An image state outside a metal in a pressing field

The image charge is 1, so v = 0.25/z. In atomic units H = −½ d²/dz² + V on the continuum z > 0, with a hard wall at 0 and V = −v + 0.0001z. Enclose E, the second level.

Bounds are rounded outwards (lower ones down, upper ones up), and coefficients so as to lower each tangent and raise the parabola; even an exact value may get a small safety margin. Gaps and percentages come from the printed numbers.

Since V ≥ −0.25/z, the Coulomb level with one node, n = 2, gives E ≥ −0.25²/(2·2²) = −1/128. V is convex in 1/z, so it lies above its tangent at z = 15, 0.00299 − 0.2726/z. Hence E ≥ 0.00299 − 0.2726²/(2·2²) ≥ −0.0063. V is concave in z², so it lies below the parabola −0.00971 + 0.000004994z² that touches at z = 33. Its frequency is ω = √0.000009988, so E ≤ −0.00971 + 3.5ω ≤ 0.00136.

Some values, each from the unrounded v:
z | V | tangent | parabola
0.6 | −0.417 | −0.451 | −0.00971
2 | −0.125 | −0.133 | −0.00969
5 | −0.0495 | −0.0515 | −0.00959
10 | −0.0240 | −0.0243 | −0.00921
20 | −0.0105 | −0.0106 | −0.00771
30 | −0.00533 | −0.00610 | −0.00522
50 | 0 | −0.00246 | 0.00278
100 | 0.00750 | 2.64e-4 | 0.0402

Temple's E ≥ ⟨H⟩ − variance/(ρ − ⟨H⟩) needs a floor ρ under all but two levels. The tangent at z = 27, with n = 3, gives 0.00539 − 0.323²/(2·3²) ≥ −0.00041. That is used as ρ.

Lehmann's and Ritz's bounds from z (1 + (α − 0.25)z)exp(−αz), with a geometric sequence of α chosen afresh in each row. The moments (uncertified) are Ritz's, and the variance is that of the mixture with the highest Temple bound. Gaps are relative to the last ⟨v⟩.
functions | first α | ratio | ⟨z⟩ | ⟨v⟩ | variance | lower | upper | gap/⟨v⟩ | seconds, given the α
2 | 0.15 | 1.2 | 21.5 | 0.0179 | 1.1e-7 | −0.005562 | −0.005539 | 0.0013 | 0.01
3 | 0.15 | 1.3 | 21.7 | 0.0175 | 1.7e-8 | −0.0055459 | −0.0055428 | 1.8e-4 | 0.01
4 | 0.09 | 1.2 | 21.6 | 0.0176 | 2.7e-9 | −0.00554504 | −0.00554454 | 2.8e-5 | 0.02
6 | 0.1 | 1.2 | 21.6 | 0.0176 | 4.2e-11 | −0.0055446704 | −0.0055446625 | 4.5e-7 | 0.02
9 | 0.09 | 1.2 | 21.6 | 0.0176 | 2.4e-14 | −0.0055446649730 | −0.0055446649682 | 2.7e-10 | 0.03

So −0.0055446649730 ≤ E ≤ −0.0055446649682. Half of the variance comes from z < 9.0 with two functions, and from z < 110 with 9. Relative to ⟨v⟩, the earlier lower bounds fall short of the best upper one by 13% (Coulomb) and 4.3% (tangent).

Varying the pressing field:
the pressing field | tangent | parabola | lower | upper
0.000035 | −0.00728 | −0.00101 | −0.006992 | −0.006991
0.00007 | −0.00675 | 0.00031 | −0.006202 | −0.006201
0.0001 | −0.0063 | 0.00136 | −0.005545 | −0.005544
0.00014 | −0.00572 | 0.00266 | −0.004694 | −0.004693
0.00028 | −0.00379 | 0.00672 | −0.001882 | −0.001881